Sharing the kinetic energy among the terms of the potential −1/√r + 0.25√r + 4r^(3/2) + r² in two dimensions

In the continuum in two dimensions, H = −∇² + V(r) (ħ = 1, mass ½), with V(r) = −1/√r + 0.25√r + 4r^(3/2) + r². Bound the lowest level E for |m| = 1, |m| = 2 and |m| = 4 by splitting H into four one-term problems. Errors, in brackets, are relative to the kinetic energy.

Bounds are rounded outwards (lower ones down, upper ones up), and the scaled levels ε are rounded down. Errors come from the printed numbers.

Give each term a share x of T = −∇². The lowest level of a sum is at least the sum of the lowest levels, which by scaling are ε/x^(1/3) for −1/√r, 0.25^(4/5) x^(1/5) ε for 0.25√r, 4^(4/7) x^(3/7) ε for 4r^(3/2) and √x ε for r². Each ε is the level for coefficients of unit size. It depends on λ, where the centrifugal term is (λ² − ¼)/r². For r², ε = 2 + 2λ. Validated node counts bound ε from below in the other cases. The best shares make ⟨T⟩ equal in the pieces' own ground states. Next, λ²/r² can have its own shares y, so that a piece's kinetic part is proportional to x(−d²/dr² − 1/(4r²)) + yλ²/r², and its own λ is λ√(y/x). The best y make the pieces agree on ⟨1/r²⟩ too. Moments are uncertified, as is a piece's slack, which is its energy in the true state minus its lowest level. Errors are measured from the middle of the true level's interval.

For |m| = 1, λ = 1, and the true level has 7.959977 < E < 7.959978, ⟨T⟩ ≈ 4.11 and ⟨1/r²⟩ ≈ 2.13. With ε = −0.34284, 2.08626, 3.49335 and 4, equal shares give −0.544 + 0.522 + 4.258 + 2.000, or E ≥ 6.23 (42%), and ⟨T⟩ ≈ 0.726, 0.417, 7.30 and 4.00. Shares 0.068, 0.0143, 0.6817 and 0.236 give −0.8400 + 0.2943 + 6.5457 + 1.9432, or E ≥ 7.943 (0.41%), with ⟨T⟩ ≈ 4.12, 4.12, 4.12 and 4.12, and ⟨1/r²⟩ ≈ 2.54, 2.28, 2.12 and 2.06. With both kinds of share:
term | x | y | own λ | ε | level | ⟨1/r²⟩ | share of slack
−1/√r | 0.041 | 0.092 | 1.4980 | −0.286795 | −0.83172 | 2.13 | 76%
0.25√r | 0.012 | 0.0163 | 1.1655 | 2.16066 | 0.29429 | 2.13 | 5%
4r^(3/2) | 0.697 | 0.6717 | 0.98168 | 3.46512 | 6.55491 | 2.13 | 1%
r² | 0.25 | 0.22 | 0.93808 | 3.87616 | 1.93808 | 2.13 | 18%
This sums to E ≥ 7.9555 (0.11%), so y removes 74% of the error. The radial function r exp(−½(r/b)²) has ⟨H⟩ ≈ 2/b² − 0.919063/√b + 0.283251√b + 6.433438b^(3/2) + 2b². At b = 0.697 that is 4.11684 − 1.10085 + 0.23648 + 3.74362 + 0.97162, so E ≤ 7.9678 (0.19%). The radial function r exp(−½(r/b)^1.9) has ⟨H⟩ ≈ 1.8070053/b² − 0.899031/√b + 0.290023√b + 6.934607b^(3/2) + 2.215935b². At b = 0.663 that is 4.110857 − 1.104124 + 0.236151 + 3.743623 + 0.974056, so E ≤ 7.96057 (0.014%).

For |m| = 2, λ = 2, and the true level has 12.062669 < E < 12.062670, ⟨T⟩ ≈ 5.86 and ⟨1/r²⟩ ≈ 0.995. With ε = −0.248875, 2.48857, 4.98674 and 6, equal shares give −0.395 + 0.622 + 6.079 + 3.000, or E ≥ 9.30 (47%), and ⟨T⟩ ≈ 0.527, 0.498, 10.4 and 6.00. Shares 0.0411, 0.0115, 0.6854 and 0.262 give −0.7212 + 0.3361 + 9.3657 + 3.0712, or E ≥ 12.051 (0.20%), with ⟨T⟩ ≈ 5.85, 5.84, 5.86 and 5.86, and ⟨1/r²⟩ ≈ 1.12, 1.04, 0.996 and 0.977. With both kinds of share:
term | x | y | own λ | ε | level | ⟨1/r²⟩
−1/√r | 0.021 | 0.0499 | 3.0830 | −0.197585 | −0.71617 | 0.997
0.25√r | 0.0091 | 0.0126 | 2.3534 | 2.60969 | 0.33632 | 0.996
4r^(3/2) | 0.6899 | 0.6855 | 1.9936 | 4.97745 | 9.37453 | 0.995
r² | 0.28 | 0.252 | 1.8974 | 5.79473 | 3.06628 | 0.996
This sums to E ≥ 12.0609 (0.030%), so y removes 85% of the error. The radial function r² exp(−½(r/b)^1.9) has ⟨H⟩ ≈ 2.6625333/b² − 0.782357/√b + 0.327899√b + 9.666464b^(3/2) + 3.382785b². At b = 0.674 that is 5.861048 − 0.952961 + 0.269197 + 5.348814 + 1.536718, so E ≤ 12.06282 (0.0026%).

For |m| = 4, λ = 4, and the true level has 19.7343824 < E < 19.7343825, ⟨T⟩ ≈ 9.22 and ⟨1/r²⟩ ≈ 0.466. With ε = −0.170467, 3.08742, 7.78024 and 10, equal shares give −0.271 + 0.772 + 9.484 + 5.000, or E ≥ 14.98 (52%), and ⟨T⟩ ≈ 0.361, 0.617, 16.3 and 10.0. Shares 0.022, 0.00852, 0.67548 and 0.294 give −0.60837 + 0.39268 + 14.52125 + 5.42218, or E ≥ 19.7277 (0.072%), with ⟨T⟩ ≈ 9.22, 9.22, 9.21 and 9.22, and ⟨1/r²⟩ ≈ 0.499, 0.480, 0.466 and 0.461. With both kinds of share:
term | x | y | own λ | ε | level | ⟨1/r²⟩
−1/√r | 0.01 | 0.0247 | 6.2865 | −0.130358 | −0.6050682 | 0.465
0.25√r | 0.0064 | 0.00904 | 4.7539 | 3.27307 | 0.3931364 | 0.466
4r^(3/2) | 0.6636 | 0.67826 | 4.0439 | 7.83954 | 14.5210835 | 0.465
r² | 0.32 | 0.288 | 3.7947 | 9.58946 | 5.4246178 | 0.466
This sums to E ≥ 19.73376 (0.0068%), so y removes 91% of the error. The radial function r⁴ exp(−½(r/b)^1.9) has ⟨H⟩ ≈ 4.3324619/b² − 0.66773343/√b + 0.3798669√b + 14.613007376b^(3/2) + 5.7731586b². At b = 0.686 that is 9.2063296 − 0.8061968 + 0.3146252 + 8.3028229 + 2.7168253, so E ≤ 19.734407 (0.00027%).